Raising a lower bound with T1 and T2 operators, a few at a time: the valence electrons of hydrogen selenide with its Se–H2 and Se–H3 bonds stretched to 2.65 Å

Hydrogen selenide (H₂Se, SMILES [SeH2]), with its Se–H2 and Se–H3 bonds stretched from 1.44 to 2.65 Å. We keep 8 electrons in 6 atom-centred combinations of RHF/def2-SVP orbitals, and freeze the other 28. They are 1 = s(Se), 2 = p(Se→H2), 3 = s(H2), 4 = p(Se→H3), 5 = s(H3), 6 = px(Se).

Let a_p and b_p remove an up and a down electron from orbital p, and E_pq = a_p†a_q + b_p†b_q. Then H = Σ h_pq E_pq + ½ Σ (pq|rs) (E_pq E_rs − δ_qr E_ps) is defined by these rounded integrals, with h_pq = h_qp and (pq|rs) = (qp|rs) = (rs|pq). Any others are set to zero. That can drop small repulsion integrals. With that and the rounding, this H is only a model of the active space. Energies are in millihartree.
h11 = −3231, h22 = −2690, h33 = −1827, h44 = −2690, h55 = −1827, h66 = −2679, h12 = −100, h13 = −18, h14 = −100, h15 = −18, h23 = −21, h24 = −15, h25 = −3, h34 = −3, h35 = −3, h45 = −21
(11|11) = 494, (11|22) = 424, (11|33) = 191, (11|44) = 424, (11|55) = 191, (11|66) = 435, (22|22) = 428, (22|33) = 232, (22|44) = 373, (22|55) = 190, (22|66) = 377, (33|33) = 641, (33|44) = 190, (33|55) = 140, (33|66) = 190, (44|44) = 428, (44|55) = 232, (44|66) = 377, (55|55) = 641, (55|66) = 190, (66|66) = 430
(12|12) = 87, (14|14) = 87, (16|16) = 95, (23|23) = 5, (24|24) = 25, (26|26) = 25, (45|45) = 5, (46|46) = 25
(11|12) = −14, (11|14) = −14, (11|23) = −12, (11|24) = −3, (11|45) = −12, (22|12) = 26, (22|14) = 4, (22|23) = −4, (22|24) = 3, (22|45) = −7, (33|12) = 40, (33|13) = −9, (33|23) = −8, (33|24) = 4, (33|25) = 2, (44|12) = 4, (44|14) = 26, (44|23) = −7, (44|24) = 3, (44|45) = −4, (55|14) = 40, (55|15) = −9, (55|24) = 4, (55|34) = 2, (55|45) = −8, (66|12) = 5, (66|14) = 5, (66|23) = −8, (66|45) = −8
(12|13) = −7, (12|14) = −2, (12|23) = 8, (12|24) = 6, (14|15) = −7, (14|24) = 6, (14|45) = 8, (16|26) = 6, (16|46) = 6

E₀ is the lowest energy of this finite-basis H for 8 electrons with total spin 0. ⟨H⟩ is linear in the moments γ_pq = ⟨E_pq⟩ and Γ(pq|rs) = ⟨E_pq E_rs⟩ − δ_qr γ_ps, the spin-free one- and two-electron reduced density matrices (RDMs). As H is real, we can take the state to be real, with γ_pq = γ_qp and Γ(pq|rs) = Γ(rs|pq) = Γ(qp|sr). Minimizing ⟨H⟩ over all values of the moments that meet a chosen set of necessary conditions is a semidefinite program, and gives a lower bound (the variational 2-RDM method, or bootstrap).

Our operators are the excitations E_pq, the triplet excitations M_pq = √6 b_p†a_q, the singlet pairs S_pq = b_q a_p + b_p a_q, the triplet pairs T_pq = √6 a_q a_p, the hole pairs S† and T†, and c_p = √2 a_p and c†. The square roots only clear fractions. Averaging a state over all directions of its spin leaves γ and Γ unchanged, so we always do so, for trial states too. Then γ and Γ determine the averages of our operators' products, through ⟨a_p†a_q⟩ = γ_pq/2, ⟨a_p†b_r†b_s a_q⟩ = [2Γ(pq|rs) + Γ(ps|rq)]/6 and ⟨a_p†a_r†a_s a_q⟩ = [Γ(pq|rs) − Γ(ps|rq)]/6, and the same with a and b exchanged.

The N-representability conditions that we impose are:
- Sum rules, two for the number of electrons and one for the total spin: Σ γ_pp = 8, Σ_r Γ(pq|rr) = 7γ_pq and Σ_r Γ(pr|rq) = −2γ_pq.
- The square O†O has ⟨O†O⟩ ≥ 0 for every real combination O of the operators in a chosen basis, so that their moment matrix ⟨A†B⟩ is positive semidefinite. It has a block for each type of operator, and the constant 1 counts as type E. Complete blocks give the P (S, T), Q (S†, T†) and G (E, M) conditions.

For a cubic operator O, the three-body terms cancel in the anticommutator {O†, O} = O†O + OO†, which we take as its square. So ⟨{O†, O}⟩ ≥ 0 is one more condition on the same moments (Erdahl). Cubic operators in the basis get blocks of their own, with entries ⟨{A†, B}⟩. The blocks Ec and Ma hold the products E_pq c_r (spin 1/2) and M_pq a_r (spin 3/2), and if complete they give the T2 condition. Sc and Ta hold S_pq c_r (spin 1/2) and T_pq a_r (spin 3/2), and give T1. Not all are independent, as S_pq c_r + S_qr c_p + S_rp c_q = 0. As in the T2′ condition, block Ec can also take linear operators L′ and L″, through ⟨(O + L′)†(O + L′) + (O + L″)(O + L″)†⟩ ≥ 0. We still write this as ⟨{O†, O}⟩, counting L′ and L″ among O's terms and marking them, as in c1′ and c1″.

This H is small enough to diagonalize, so we do that first. To make a trial state, we take the main kets of the exact lowest state, and optimize and round their amplitudes. This trial state, which we don't normalize, gives an upper bound. In its kets, pq creates the singlet pair a_p†b_q† + a_q†b_p†, and pp creates a_p†b_p†.
ψ = 500|11 23 45 66⟩ + 173|11 22 45 66⟩ + 173|11 23 44 66⟩ + 161|11 23 55 66⟩ + 161|11 33 45 66⟩ + 100|11 24 35 66⟩ + 75|11 22 55 66⟩ + 75|11 33 44 66⟩ + 61|11 22 44 66⟩ + 45|11 33 55 66⟩ − 30|13 22 45 66⟩ − 30|15 23 44 66⟩ − 15|22 33 45 66⟩ − 15|23 44 55 66⟩ − 14|12 33 45 66⟩ − 14|14 23 55 66⟩ − 10|13 22 44 66⟩ − 10|15 22 44 66⟩ − 9|13 22 55 66⟩ − 9|15 33 44 66⟩ − 8|12 35 44 66⟩ − 8|14 22 35 66⟩ − 7|22 33 44 66⟩ − 7|22 44 55 66⟩ − 5|11 22 33 45⟩ − 5|11 22 35 66⟩ − 5|11 23 44 55⟩ − 5|11 35 44 66⟩ − 5|12 33 44 66⟩ − 5|12 33 55 66⟩ − 5|14 22 55 66⟩ − 5|14 33 55 66⟩ − 4|22 33 55 66⟩ − 4|33 44 55 66⟩
Its energy is U ≈ −12633.088, and its correlation energy, counted from the determinant of its most occupied natural orbitals, is 146. The orbitals hold 1.99, 1.01, 0.99, 1.01, 0.99 and 2.00 electrons, each rounded separately. By the gap we mean U minus the lower bound, and by a gain or loss a rise or fall of the lower bound. We also use E₀ to judge our progress and decide when to stop.

We start with every linear and quadratic operator in the basis. The bound is then −12636.99.

At each step we look for single operators or small groups that would rule out the current minimizer, and shortlist them, mainly by cheap estimates that use ψ. We try each candidate by solving again, and keep the one that raises the bound most per operator. Those that we show or work through are picked afterwards: the winner, and a sample that favours large gains and violations. Choices are made before rounding, and ties or very near ties are broken arbitrarily. Gains, losses and computed bounds follow from the rounded gaps, so a very small gain or loss shows as zero. Moments, matrix entries, weights and other diagnostics are each rounded from unrounded values, so they can disagree in the last digits, or show as zero when small. Numbers are computed in floating point unless they are called proved. Proved bounds are rounded outwards, and the windows between them come from the printed numbers, as do percentages. By the minimizer we mean the optimal moments, taken near their analytic centre if they aren't unique.

The dual solution is a certificate: it writes ⟨H⟩ as the bound plus nonnegative terms, such as weighted squares. A term's slack is its value in ψ, so the slacks add up to the gap and show where the bound, or ψ, falls short. In a tight certificate, an operator's square can therefore have a large weight only if the operator nearly annihilates ψ. A certificate's split into squares isn't unique, so squares that we quote in different places can come from different splits.

Step 1. The gap is 3.90. We try 12 candidates, and show 11.
(a) The minimizer has Γ(24|42) = −0.82 (−0.73 in ψ; coefficient 25 in ⟨H⟩, counting every term with this moment) and Γ(23|32) = 0.837 (0.817 in ψ; coefficient 5 in ⟨H⟩). For A = M22a3, B = M43a4 and C = M42a5,
⟨{A†, A}⟩ = 3γ22 − 3Γ(22|22) − Γ(22|33) − 2Γ(23|32) = 0.07
⟨{A†, B}⟩ = Γ(22|44) + 2Γ(24|42) = −0.62, ⟨{B†, B}⟩ = 3γ44 − Γ(33|44) − 2Γ(34|43) − 3Γ(44|44) = 1.95
⟨{A†, C}⟩ = −Γ(23|54) − 2Γ(24|53) = −0.11, ⟨{B†, C}⟩ = Γ(23|54) − Γ(24|53) = 0.69, ⟨{C†, C}⟩ = 3γ44 − 2Γ(22|44) + Γ(22|55) − Γ(24|42) − Γ(25|52) − 2Γ(44|55) − Γ(45|54) = 0.37
So O = A + 0.4B − 0.3C has ⟨{O†, O}⟩ = −0.18, against 0.024 in ψ.
Adding M22a3, M42a5 and M43a4 gains 1.94, though none of them helps alone.
(b) The minimizer has Γ(24|42) = −0.818 (−0.73 in ψ; coefficient 25 in ⟨H⟩), γ22 = 1.012, γ33 = 0.996, γ44 = 1.012, Γ(22|33) = 0.893, Γ(22|44) = 1.019, Γ(23|32) = 0.84, Γ(33|44) = 1.015 and Γ(34|43) = −0.165. For O = S24c3 − 0.5 S34c2,
⟨{O†, O}⟩ = [4 − 2γ22 − 2γ33 − 2γ44 + Γ(22|33) + 2Γ(22|44) + 2Γ(24|42) + Γ(33|44)] + 0.25[4 − 2γ22 − 2γ33 − 2γ44 + Γ(22|33) + Γ(22|44) + 2Γ(33|44) + 2Γ(34|43)] − [γ22 + γ33 + γ44 + Γ(23|32) − 2 − Γ(22|44) − Γ(24|42) − Γ(33|44) − Γ(34|43)] = 0.270 + 0.393 − 0.809 = −0.146, against 0.038 in ψ.
Adding S24c3 and S34c2 gains 1.14, though neither helps alone.
(c) For O = E42c3 − 0.5 E43c2,
⟨{O†, O}⟩ = [2γ44 + Γ(22|33) + 2Γ(24|42) − Γ(33|44)] + 0.25[2γ44 + Γ(22|33) − Γ(22|44) + 2Γ(34|43)] − [Γ(23|32) − γ44 − Γ(24|42) − Γ(34|43)] = 0.266 + 0.392 − 0.811 = −0.153, against 0.038 in ψ.
Adding E42c3 and E43c2 gains 1.37, though neither helps alone.
Gains from other candidates: M22a3 and M43a4 → 1.66; M22a5, M23a4 and M44a5 → 1.94; M22a5 and M44a5 → 1.66; S34c5 and S35c4 → 1.28; S34c5, S35c4 and S44c2 → 1.37; S34c5, S35c4 and S55c2 → 1.58; S34c5 and S45c3 → 1.28; S35c4 and S45c3 → 1.28.
We keep M22a3 and M43a4. To see why M22a3 and M43a4 go together, note that M22a3|11 24 35 66⟩ = −M43a4|11 23 45 66⟩. These kets have amplitudes 100 and 500 in ψ, so they cancel in M22a3 + 0.2 M43a4. Its square averages to 0.020 in ψ, against 0.11 for M22a3 alone. The new certificate has M43a4 in the square of M22a3 + 0.26 M43a4, with weight 18, and its cross terms with M43a4 supply 19 of the coefficient 25 of Γ(24|42) in ⟨H⟩.

Step 2. The gap is 2.235. We try 29 candidates, and show 9.
Terms with most slack, taking at most one from each block: the square of E33 − 0.95 E55 + 0.23 E12 − 0.25 + … with weight 115 has 0.5; the square of M22a3 + 0.26 M43a4 with weight 18 has 0.44.
(a) The minimizer has Γ(24|53) = −0.22 (−0.18 in ψ; coefficient 0 in ⟨H⟩) and Γ(24|42) = −0.78 (−0.73 in ψ; coefficient 25 in ⟨H⟩). For A = M22a3, B = M42a5 and C = M43a4,
⟨{A†, A}⟩ = 3γ22 − 3Γ(22|22) − Γ(22|33) − 2Γ(23|32) = 0.13
⟨{A†, B}⟩ = −Γ(23|54) − 2Γ(24|53) = −0.124, ⟨{B†, B}⟩ = 3γ44 − 2Γ(22|44) + Γ(22|55) − Γ(24|42) − Γ(25|52) − 2Γ(44|55) − Γ(45|54) = 0.38
⟨{A†, C}⟩ = Γ(22|44) + 2Γ(24|42) = −0.51, ⟨{B†, C}⟩ = Γ(23|54) − Γ(24|53) = 0.80, ⟨{C†, C}⟩ = 3γ44 − Γ(33|44) − 2Γ(34|43) − 3Γ(44|44) = 1.99
So O = A − 0.7B + 0.5C has ⟨{O†, O}⟩ = −0.083, against 0.047 in ψ.
Adding M42a5 gains 0.274.
(b) The minimizer has Γ(35|53) = −0.767 (−0.71 in ψ; coefficient 0 in ⟨H⟩), γ33 = 0.996, Γ(33|44) = 1.038, Γ(33|55) = 0.98, Γ(34|43) = −0.215, Γ(44|55) = 0.905 and Γ(45|54) = 0.800. For O = E35c4 − 0.5 E34c5,
⟨{O†, O}⟩ = [2γ33 − Γ(33|44) + 2Γ(35|53) + Γ(44|55)] + 0.25[2γ33 − Γ(33|55) + 2Γ(34|43) + Γ(44|55)] − [Γ(45|54) − γ33 − Γ(34|43) − Γ(35|53)] = 0.325 + 0.372 − 0.786 = −0.089, against 0.032 in ψ.
Adding E34c5 and E35c4 gains 0.148, though neither helps alone.
(c) The minimizer has Γ(35|53) = −0.77 (−0.71 in ψ; coefficient 0 in ⟨H⟩) and Γ(24|53) = −0.22 (−0.18 in ψ; coefficient 0 in ⟨H⟩). For A = S35c2, B = S33c4 and C = S25c3,
⟨{A†, A}⟩ = 4 − 2γ22 − 2γ33 − 2γ55 + Γ(22|33) + Γ(22|55) + 2Γ(33|55) + 2Γ(35|53) = 0.33
⟨{A†, B}⟩ = 2Γ(24|53) = −0.45, ⟨{B†, B}⟩ = 8 − 8γ33 − 4γ44 + 4Γ(33|33) + 4Γ(33|44) = 0.54
⟨{A†, C}⟩ = −2 + γ22 + γ33 + γ55 − Γ(22|55) + Γ(23|32) − Γ(25|52) − Γ(33|55) − Γ(35|53) = 0.75, ⟨{B†, C}⟩ = −2Γ(23|54) − 2Γ(24|53) = −0.70, ⟨{C†, C}⟩ = 4 − 2γ22 − 2γ33 − 2γ55 + Γ(22|33) + 2Γ(22|55) + 2Γ(25|52) + Γ(33|55) = 1.54
So O = A + 0.4B − 0.3C has ⟨{O†, O}⟩ = −0.087, against 0.021 in ψ.
Adding S25c3, S33c4 and S35c2 gains 0.191, though none of them helps alone.
Gains from other candidates: E24c4, E34c5 and E35c4 → 0.245; E25c5, E34c5 and E35c4 → 0.179; M21a2 → 0.056; M31a2 → 0.045; M53a5 → 0.027; M63a6 → 0.059.
We keep M42a5, which takes two electrons from p(Se→H2) and s(H3) and puts one into p(Se→H3). The new certificate has M42a5 in the square of M22a3 + 0.32 M43a4 − 0.2 M42a5, with weight 15.

Step 3. The gap is 1.961. We try 48 candidates, and show 7.
Slack in each block or other part of the certificate, leaving out any that rounds to zero: E 0.69, M 0.53, S 0.08, S† 0.46, T† 0.04, Ma 0.16.
The off-diagonal moments that lower the minimizer's energy most, relative to ψ, are Γ(24|42) = −0.77 (−0.73 in ψ; coefficient 25 in ⟨H⟩), Γ(14|41) = −1.011 (−1.005 in ψ; coefficient 87 in ⟨H⟩), Γ(46|46) = −0.016 (−0.003 in ψ; coefficient 25 in ⟨H⟩) and γ24 = 0.017 (0.007 in ψ; coefficient −30 in ⟨H⟩).
Gains from some candidates: M22a5, M23a4 and M44a5 → 0.103; M24a5 → 0.029; M42a4 and M52a5 → 0.036; M52a4 → 0.054; M63a6 → 0.050; S22c4, S23c5 and S35c2 → 0.017; S34c5, S35c4 and S44c2 → 0.052.
A larger group can help where its members can't. So when progress is slow, we may also add many of a block's operators at once, and repeatedly drop those that the certificate needs least. Of the groups along the way that are small enough for one step (never over 14) and keep over 15% of the gain that the pruning starts with, we take the one that gains most per operator. Blocks that are hardly violated or lack fewer than four operators are left out. A dash means that the operators added gain too little to be worth pruning, or that pruning left no such group. In blocks Ec, Ma and Sc the pruning starts from only 64 of the missing operators.
block | lowest eigenvalue if complete | missing operators | gain from all | group left by pruning | its gain | per operator
Ec | −0.065 | 228 | 1.700 | E32c3, E33c2, E42c4, E43c5, E45c3, E52c5, E54c3, E55c2, E66c3, c2′ | 0.183 | 0.018
Ma | −0.068 | 87 | 0.789 | M13a4, M13a5, M24a5, M41a3, M51a3, M53a5, M63a6 | 0.137 | 0.020
Sc | −0.068 | 90 | 0.758 | S11c3, S11c5, S22c3, S33c1, S33c2, S34c5, S35c4, S44c5, S55c1, S55c4, S66c3, S66c5 | 0.391 | 0.033
We keep M52a4, which takes two electrons from p(Se→H2) and p(Se→H3) and puts one into s(H3).

In tables, O combines the new operators, and perhaps some already in the basis, so that its square has a negative average at the minimizer.

Step 4. The gap is 1.907. We try 48 candidates, and show 6.
The minimizer has Γ(24|42) = −0.757 (−0.730 in ψ; coefficient 25 in ⟨H⟩) and Γ(25|43) = −0.192 (−0.218 in ψ; coefficient 0 in ⟨H⟩). For A = M22a3, B = M43a4, C = M52a4 and D = M21a2,
⟨{A†, A}⟩ = 3γ22 − 3Γ(22|22) − Γ(22|33) − 2Γ(23|32) = 0.1258
⟨{A†, B}⟩ = Γ(22|44) + 2Γ(24|42) = −0.4891, ⟨{B†, B}⟩ = 3γ44 − Γ(33|44) − 2Γ(34|43) − 3Γ(44|44) = 2.013
⟨{A†, C}⟩ = −Γ(23|45) − 2Γ(25|43) = 0.0670, ⟨{B†, C}⟩ = −2Γ(23|45) − Γ(25|43) = −0.442, ⟨{C†, C}⟩ = 3γ55 + Γ(22|44) − 2Γ(22|55) − Γ(24|42) − Γ(25|52) − 2Γ(44|55) − Γ(45|54) = 0.331
⟨{A†, D}⟩ = 2Γ(12|23) + Γ(13|22) = −0.090, ⟨{B†, D}⟩ = 0, ⟨{C†, D}⟩ = Γ(12|54) + 2Γ(14|52) = 0.00, ⟨{D†, D}⟩ = 3γ22 − Γ(11|22) − 2Γ(12|21) − 3Γ(22|22) = 2.62
So O = A + 0.28B + 0.2C + 0.03D has ⟨{O†, O}⟩ = −0.0028, against 0.0042 in ψ.
Adding M21a2 gains 0.047.
Other candidates:
add | O | ⟨{O†, O}⟩ | in ψ | gain
E34c5, E35c4 | E35c4 − 0.5 E34c5 | −0.013 | 0.032 | 0.007
M11a2 | M42a5 + 0.9 M52a4 − 0.5 M11a2 + 0.5 M22a3 | −0.0056 | 0.015 | 0.040
M23a5, M33a4, M54a5 | M54a5 + 0.3 M33a4 + 0.2 M23a5 + 0.2 M42a5 | −0.0062 | 0.024 | 0.031
M32a3, M42a4, M52a5 | M52a5 − 0.8 M32a3 + 0.7 M42a4 + 0.7 M52a4 + 0.6 M42a5 | −0.061 | 0.068 | 0.020
M43a5 | M42a5 + 0.9 M52a4 − 0.13 M43a4 + 0.1 M43a5 | −0.0060 | 0.017 | 0.028
We keep M21a2, which takes two electrons from s(Se) and p(Se→H2) and puts one into p(Se→H2).

Step 5. The gap is 1.860. We try 48 candidates, and show 9.
The minimizer has Γ(25|52) = −0.198 (−0.228 in ψ; coefficient 0 in ⟨H⟩) and Γ(35|53) = −0.740 (−0.712 in ψ; coefficient 0 in ⟨H⟩). For A = M52a5, B = M42a4 and C = M32a3,
⟨{A†, A}⟩ = 3γ55 − Γ(22|55) − 2Γ(25|52) − 3Γ(55|55) = 2.017
⟨{A†, B}⟩ = −Γ(44|55) − 2Γ(45|54) = −2.502, ⟨{B†, B}⟩ = 3γ44 − Γ(22|44) − 2Γ(24|42) − 3Γ(44|44) = 3.099
⟨{A†, C}⟩ = −Γ(33|55) − 2Γ(35|53) = 0.500, ⟨{B†, C}⟩ = −Γ(33|44) − 2Γ(34|43) = −0.600, ⟨{C†, C}⟩ = 3γ33 − Γ(22|33) − 2Γ(23|32) − 3Γ(33|33) = 0.142
So O = A + 0.7B − 0.5C has ⟨{O†, O}⟩ = −0.012, against 0.038 in ψ.
Adding M32a3, M42a4 and M52a5 gains 0.018, and separately they gain 0.007, 0.010 and 0.005.
Other candidates:
add | O | ⟨{O†, O}⟩ | in ψ | gain
E34c5, E35c4 | E35c4 − 0.5 E34c5 | −0.011 | 0.032 | 0.005
M32a3, M52a5, M62a6 | M32a3 + 0.7 M62a6 − 0.6 M42a5 − 0.6 M52a4 − 0.2 M52a5 | −0.041 | 0.032 | 0.026
M33a4 | M42a5 + 0.95 M52a4 + 0.5 M22a3 − 0.03 M33a4 | −0.0015 | 0.022 | 0.010
M43a5 | M42a5 + 0.9 M52a4 − 0.13 M43a4 + 0.1 M43a5 | −0.0061 | 0.017 | 0.030
M53a4 | M42a5 + M52a4 + 0.5 M22a3 − 0.1 M53a4 | −0.0065 | 0.020 | 0.029
M53a5 | M22a3 − 0.24 M53a5 − 0.15 M42a5 + 0.03 M21a2 | −0.0029 | 0.0045 | 0.022
M63a6 | M63a6 | −0.0052 | 0 | 0.036
S22c5, S34c5, S35c4 | S35c4 − 0.5 S34c5 + 0.1 S22c5 | −0.017 | 0.034 | 0.011
We keep M63a6, which takes two electrons from s(H2) and px(Se) and puts one into px(Se).

Step 6. The gap is 1.824. We try 48 candidates, and show 5.
Gains from some candidates: M11a2 → 0.021; M24a5, M33a4 and M54a5 → 0.018; M32a3, M43a5 and M52a5 → 0.033; M53a4 → 0.018; S34c5, S35c4 and S44c5 → 0.004.
We again add many operators at once and prune them. In blocks Ec, Ma and Sc the pruning starts from only 64 of the missing operators.
block | lowest eigenvalue if complete | missing operators | gain from all | group left by pruning | its gain | per operator
Ec | −0.053 | 228 | 1.563 | E23c3, E33c2, E33c3, E42c4, E43c5, E45c3, E52c4, E52c5, E53c4, E54c2, E55c2, E66c2, c3″ | 0.135 | 0.010
Ma | −0.050 | 84 | 0.652 | M11a3, M11a5, M12a3, M12a5, M13a4, M13a5, M14a5, M21a5, M24a5, M31a5, M41a3, M41a4, M51a3 | 0.131 | 0.010
Sc | −0.050 | 90 | 0.639 | S11c3, S11c5, S22c3, S33c1, S33c2, S44c5, S55c1, S55c4, S66c3, S66c5 | 0.303 | 0.030
We keep S11c3, S11c5, S22c3, S33c1, S33c2, S44c5, S55c1, S55c4, S66c3 and S66c5.

Step 7. The gap is 1.521. We try 43 candidates, and show 4.
Terms with most slack: the square of E55 − 0.89 E33 + 0.29 E22 + 0.26 E45 + … with weight 70 has 0.32; the square of M22a3 + 0.29 M43a4 − 0.13 M42a5 + 0.03 M21a2 + … with weight 17 has 0.14; the square of M15 + 0.65 M13 + 0.45 M45 + 0.35 M23 + … with weight 10 has 0.13.
Gains from some candidates: M23a5 → 0.042; M43a5 → 0.013; M52a3 → 0.017; S34c5 and S35c4 → 0.022.
We again add many operators at once and prune them. In blocks Ec, Ma and Sc the pruning starts from only 64 of the missing operators.
block | lowest eigenvalue if complete | missing operators | gain from all | group left by pruning | its gain | per operator
Ec | −0.061 | 228 | 1.262 | E11c5, E22c4, E23c5, E24c2, E34c3, E35c2, E44c4, E44c5, E45c5, E55c4 | 0.250 | 0.025
Ma | −0.050 | 84 | 0.589 | M11a2, M12a4, M12a5, M22a5, M32a5, M41a2, M44a5, M51a2 | 0.102 | 0.013
Sc | −0.058 | 80 | 0.336 | S22c4, S22c5, S33c4, S33c5, S35c2, S45c2 | 0.069 | 0.012
We keep M23a5, which takes two electrons from s(H2) and s(H3) and puts one into p(Se→H2).

Step 8. The gap is 1.479. We try 40 candidates, and show 8.
add | O | ⟨{O†, O}⟩ | in ψ | gain
M11a2 | M42a5 + M52a4 − 0.5 M11a2 + 0.5 M22a3 + 0.1 M23a5 | −0.0047 | 0.017 | 0.025
M24a5 | M22a3 + 0.9 M24a5 + 0.2 M43a4 | −0.017 | 0.026 | 0.010
M34a5 | M34a5 + M42a5 + 0.9 M52a4 − 0.1 M43a4 | −0.022 | 0.021 | 0.019
M43a5 | M42a5 + 0.9 M52a4 + 0.2 M43a5 + 0.1 M23a5 − 0.1 M43a4 | −0.0069 | 0.020 | 0.032
M53a4 | M42a5 + M52a4 + 0.5 M22a3 − 0.2 M53a4 + 0.1 M23a5 | −0.0085 | 0.026 | 0.029
S24c3 | S33c2 + 0.1 S24c3 + 0.1 S33c1 + 0.04 S11c3 | −0.0020 | 0.0056 | 0.012
S25c3, S35c2 | S55c4 + 0.7 S35c2 − 0.4 S25c3 | −0.017 | 0.024 | 0.010
S34c5, S35c4 | S35c4 + 0.9 S33c2 − 0.5 S34c5 − 0.5 S44c5 | −0.042 | 0.039 | 0.014
We keep M43a5, which takes two electrons from s(H2) and s(H3) and puts one into p(Se→H3).

Step 9. The gap is 1.447. We try 40 candidates, and show 7.
Slack by part: E 0.56, M 0.24, S 0.04, S† 0.25, T† 0.05, Ma 0.25, Sc 0.06.
add | O | ⟨{O†, O}⟩ | in ψ | gain
M11a2 | M42a5 + M52a4 − 0.5 M11a2 + 0.4 M22a3 + 0.1 M23a5 + 0.1 M43a5 | −0.0049 | 0.011 | 0.040
M24a5 | M22a3 + 0.9 M24a5 + 0.2 M43a4 | −0.015 | 0.026 | 0.010
M41a3 | M42a5 + 0.9 M52a4 − 0.12 M43a4 + 0.12 M43a5 + 0.1 M23a5 + 0.02 M41a3 | −0.00055 | 0.017 | 0.006
S24c3, S34c2 | S24c3 + 0.9 S33c2 − 0.5 S34c2 + 0.5 S44c5 | −0.028 | 0.051 | 0.010
S25c3 | S55c4 + 0.1 S55c1 + 0.04 S11c5 − 0.04 S25c3 + 0.01 S66c5 | −0.0015 | 0.0036 | 0.006
S34c5, S35c4 | S33c2 + S35c4 − 0.5 S34c5 − 0.5 S44c5 | −0.037 | 0.041 | 0.012
S45c2 | S55c4 + 0.11 S55c1 + 0.1 S44c5 + 0.04 S11c5 − 0.02 S45c2 + 0.02 S66c5 | −0.00059 | 0.0026 | 0.008
We keep M11a2, which takes two electrons from s(Se) and p(Se→H2) and puts one into s(Se). Note that M11a2|13 22 45 66⟩ = M21a2|11 23 45 66⟩. These kets have amplitudes −30 and 500 in ψ, so they cancel in M11a2 + 0.06 M21a2. Its square averages to 0.013 in ψ, against 0.022 for M11a2 alone. The new certificate has M11a2 in the square of M42a5 + 0.91 M52a4 − 0.62 M11a2 − 0.03 M21a2 + …, with weight 8.0, and its cross terms with M11a2 supply −19 of the coefficient −24 of Γ(11|45) in ⟨H⟩.

Step 10. The gap is 1.407. We try 37 candidates, and show 6.
Gains from some candidates: M11a3 → 0.010; M24a5 → 0.013; M34a5 → 0.017; S23c4 → 0.005; S34c5 and S35c4 → 0.011; S45c2 → 0.007.
We again add many operators at once and prune them. In blocks Ec, Ma and Sc the pruning starts from only 64 of the missing operators.
block | lowest eigenvalue if complete | missing operators | gain from all | group left by pruning | its gain | per operator
Ec | −0.049 | 228 | 1.148 | E11c5, E25c3, E33c4, E35c2, E44c4, E44c5, E45c5, c4′, c4″ | 0.236 | 0.026
Ma | −0.039 | 81 | 0.475 | M11a3, M12a4, M12a5, M13a4, M13a5, M41a2, M41a3, M51a2, M51a3 | 0.083 | 0.0092
Sc | −0.043 | 80 | 0.239 | S11c2, S22c4, S22c5, S33c4, S33c5, S35c2, S35c4, S44c2, S45c1, S45c2, S55c2, S55c3 | 0.070 | 0.0058
We keep E11c5, E25c3, E33c4, E35c2, E44c4, E44c5, E45c5, c4′ and c4″.

Step 11. The gap is 1.171. We try 30 candidates, and show 8.
add | O | ⟨{O†, O}⟩ | in ψ | gain
E45c1 | (no short one found with round coefficients and a sizeable violation) | – | – | 0.047
M24a5 | M22a3 + 0.8 M24a5 + 0.3 M43a4 − 0.2 M42a5 | −0.014 | 0.013 | 0.002
M33a5, M34a5, M44a5 | M44a5 − 0.9 M34a5 + 0.2 M33a5 | −0.017 | 0.022 | 0.019
M53a4 | M22a3 − 0.7 M43a5 − 0.6 M53a4 − 0.4 M42a5 + 0.35 M43a4 | −0.021 | 0.014 | 0.009
M53a5 | M22a3 − 0.22 M53a5 + 0.18 M52a4 + 0.03 M21a2 + 0.03 M23a5 | −0.00039 | 0.0020 | 0.010
S22c5, S33c5 | S33c2 − 0.4 S22c5 + 0.4 S33c5 + 0.1 S33c1 + 0.04 S11c3 | −0.011 | 0.0061 | 0.007
S34c5, S35c4 | S35c4 + 0.9 S33c2 − 0.9 S44c5 − 0.5 S34c5 | −0.043 | 0.046 | 0.013
S45c2 | S55c4 + 0.2 S44c5 + 0.12 S55c1 + 0.04 S11c5 − 0.02 S45c2 + 0.02 S66c5 | −0.0011 | 0.0024 | 0.012
We keep E45c1, which takes two electrons from s(Se) and s(H3) and puts one into p(Se→H3).

Step 12. The gap is 1.124. We try 48 candidates, and show 6.
Terms with most slack: the square of E33 − 0.26 E22 + 0.25 E23 − 1.26 + … with weight 169 has 0.20; the square of E45c5 + 0.28 c4′ + 0.23 c4″ − 0.21 E11c5 + … with weight 51 has 0.15; the square of S11† + 0.37 S44† + 0.36 S22† + 0.3 S12† + … with weight 73 has 0.07.
add | O | ⟨{O†, O}⟩ | in ψ | gain
E23c5 | (no short one found with round coefficients and a sizeable violation) | – | – | 0.027
M32a3, M42a3, M53a4 | M42a3 − 0.6 M53a4 − 0.4 M43a5 + 0.3 M32a3 | −0.021 | 0.020 | 0.019
M53a4 | M22a3 − 0.7 M43a5 − 0.6 M53a4 − 0.4 M42a5 + 0.35 M43a4 | −0.023 | 0.014 | 0.009
M53a5 | M22a3 − 0.22 M53a5 + 0.19 M52a4 + 0.03 M21a2 + 0.03 M23a5 | −0.00028 | 0.0018 | 0.009
S24c3, S34c2 | S33c2 + 0.7 S24c3 − 0.3 S34c2 | −0.016 | 0.035 | 0.010
S45c2 | S55c4 + 0.2 S44c5 + 0.11 S55c1 + 0.04 S11c5 − 0.02 S45c2 + 0.02 S66c5 | −0.0011 | 0.0024 | 0.011
We keep E23c5, which takes two electrons from s(H2) and s(H3) and puts one into p(Se→H2).

Step 13. The gap is 1.097. We try 48 candidates, and show 8.
add | O | ⟨{O†, O}⟩ | in ψ | gain
E22c5 | (no short one found with round coefficients and a sizeable violation) | – | – | 0.019
E24c5, E25c4 | E45c5 − 0.56 E24c5 + 0.3 E25c4 − 0.17 E11c5 − 0.14 E44c4 + 0.13 c4′ | −0.0025 | 0.022 | 0.020
M51a2 | M22a3 + 0.29 M43a4 + 0.28 M52a4 + 0.04 M23a5 + 0.03 M21a2 + 0.02 M51a2 | −0.00013 | 0.0030 | 0.009
M53a5 | M22a3 − 0.23 M53a5 + 0.12 M52a4 − 0.1 M42a5 + 0.03 M21a2 + 0.02 M23a5 | −0.00039 | 0.0015 | 0.009
S22c5, S33c5 | S33c2 − 0.4 S22c5 + 0.4 S33c5 + 0.1 S33c1 + 0.04 S11c3 | −0.011 | 0.0061 | 0.006
S24c3, S34c2 | S33c2 + 0.6 S24c3 − 0.3 S34c2 | −0.018 | 0.023 | 0.010
S34c5, S35c4 | S33c2 + S35c4 − 0.9 S44c5 − 0.5 S34c5 | −0.037 | 0.047 | 0.012
S45c2 | S55c4 + 0.1 S44c5 + 0.1 S55c1 + 0.04 S11c5 − 0.02 S45c2 + 0.02 S66c5 | −0.0011 | 0.0026 | 0.011
We keep E22c5, which takes two electrons from p(Se→H2) and s(H3) and puts one into p(Se→H2).

Step 14. The gap is 1.078. We try 48 candidates, and show 7.
Slack by part: E 0.37, M 0.18, S 0.04, S† 0.17, T† 0.04, Ec 0.10, Ma 0.12, Sc 0.06.
Off the diagonal, the energy is lowered most by γ24 = 0.031 (0.007 in ψ; coefficient −30 in ⟨H⟩), Γ(11|24) = 0.06 (0.01 in ψ; coefficient −6 in ⟨H⟩) and Γ(14|14) = −0.0128 (−0.0102 in ψ; coefficient 87 in ⟨H⟩).
add | O | ⟨{O†, O}⟩ | in ψ | gain
E25c4 | (no short one found with round coefficients and a sizeable violation) | – | – | 0.020
M22a5, M32a5, M44a5 | M44a5 + 0.8 M23a5 + 0.8 M32a5 − 0.2 M22a5 | −0.070 | 0.030 | 0.011
M51a2 | M22a3 + 0.29 M43a4 + 0.286 M52a4 + 0.045 M23a5 + 0.033 M21a2 + 0.018 M51a2 | −0.00011 | 0.0031 | 0.009
M53a5 | M22a3 − 0.23 M53a5 + 0.22 M52a4 + 0.033 M21a2 + 0.03 M23a5 | −0.00027 | 0.0019 | 0.010
S22c5, S24c3, S34c2 | S33c2 + 0.8 S24c3 − 0.4 S34c2 + 0.1 S22c5 | −0.021 | 0.022 | 0.009
S24c3, S34c2 | S33c2 + 0.6 S24c3 − 0.3 S34c2 | −0.015 | 0.023 | 0.009
S45c2 | S55c4 + 0.2 S44c5 + 0.11 S55c1 + 0.04 S11c5 − 0.02 S45c2 + 0.02 S66c5 | −0.0011 | 0.0024 | 0.012
We keep E25c4, which takes two electrons from p(Se→H3) and s(H3) and puts one into p(Se→H2).

At step 11 we also tried adding many operators at once and pruning them, but got no better small group. With 32 operators added, the bound is −12634.146 and the gap is 1.058. We stop here, after trying two more steps and undoing them, because they gain little per operator. The first one's best candidate, M12a4, M12a5, M13a5, M41a2 and M51a2, found by adding many operators at once and pruning them, would gain 0.064, which is only 0.013 per operator. Along the way we also measured M12a4, M12a5, M41a2 and M51a2 together, which would have gained 0.059. That is more per operator than that candidate, but we passed them over for gaining too little in all.

Gains from completing one block: Ec → 0.799; Ma → 0.411; Sc → 0.222; Ta → 0.000.
Completing every cubic block would leave a gap of 0.219.

A cheaper search takes the candidate with the highest score per operator at each step, without trying the others. Let −v be the lowest eigenvalue that the candidate's block would have at the minimizer, and s the average in ψ of that eigenvector's square. To offset the factors √6, we divide the violations in blocks Ma and Ta by 1.5 before comparing them. From the same start, each score picks up to 16 operators, and stops sooner if it finds no candidate that fits. These are its picks, and the gap after each:
By the violation v: E24c5 and E25c4 → 2.531; E34c5 and E35c4 → 2.237; E35c5 → 2.037; E25c5 → 2.001; E45c5 → 1.962; S22c4, S24c3, S33c4 and S34c2 → 1.957; S33c5 → 1.948; S33c2 → 1.944; S34c5 and S35c4 → 1.942; S11c3 → 1.934.
By the relative violation v/(v + s): M33a5 and M44a5 → 2.415; M65a6 → 2.197; M63a6 → 2.193; M32a4 → 2.087; M23a4 → 1.900; M42a3 → 1.895; M41a4 → 1.812; M34a5 → 1.809; M53a4 → 1.790; M54a5 → 1.784; M11a4 → 1.758; M43a5 → 1.751; M64a6 → 1.745; M22a4 → 1.742; M32a5 → 1.700.
By their product v²/(v + s): E24c5 and E25c4 → 2.531; E34c5 and E35c4 → 2.237; E35c5 → 2.037; E25c5 → 2.001; M22a5, M23a5, M32a5 and M44a5 → 1.963; M32a4 → 1.910; M23a4 → 1.860; M42a3 → 1.857; M53a4 → 1.827; M65a6 → 1.815; M43a5 → 1.810.
The search above, which also added many operators at once and pruned them, left 1.521 after 16 operators.

The sum-of-squares certificate for the conditions that we chose, rounded to rational numbers and verified in exact arithmetic, proves E₀ ≥ −12634.146. These are some of its main squares:
weight | operator | slack
184 | E33 + 0.3 E55 + 0.24 E23 − 1.48 + … | 0.18
87 | E55 + 0.37 E14 + 0.21 E45 − 1.4 + … | 0.12
48 | E45c5 + 0.25 c4′ − 0.2 E11c5 − 0.17 E44c4 + … | 0.10
29 | S55c4 + 0.97 S33c2 + 0.14 S44c5 + 0.12 S22c3 + … | 0.06
15 | M22a3 + 0.31 M43a4 + 0.18 M52a4 − 0.13 M42a5 + … | 0.05
6.6 | M42a5 + 0.89 M52a4 − 0.62 M11a2 + 0.16 M43a5 + … | 0.07
Since E14 puts an electron into the nearly full s(Se), it nearly annihilates ψ, and its square averages to only 0.0070 there.
Note that (E45c5)†|11 23 44 66⟩ = 0.5 (E11c5)†|11 23 45 66⟩. These kets have amplitudes 173 and 500 in ψ, so they cancel in the adjoint of E45c5 − 0.17 E11c5. Its square averages to 0.039 in ψ, against 0.24 for E45c5 alone.
Note that M52a4|11 23 44 66⟩ = −M42a5|11 23 55 66⟩. These kets have amplitudes 173 and 161 in ψ, so they cancel in M52a4 + 1.1 M42a5. Its square averages to 0.026 in ψ, against 0.35 for M52a4 alone.

With the trial state, we have proved −12634.146 ≤ E₀ ≤ −12633.087, a window of 1.059, or 0.73% of ψ's correlation energy. Our earlier diagonalization gave E₀ ≈ −12633.159, so the lower bound is off by 0.987 and the upper by 0.072.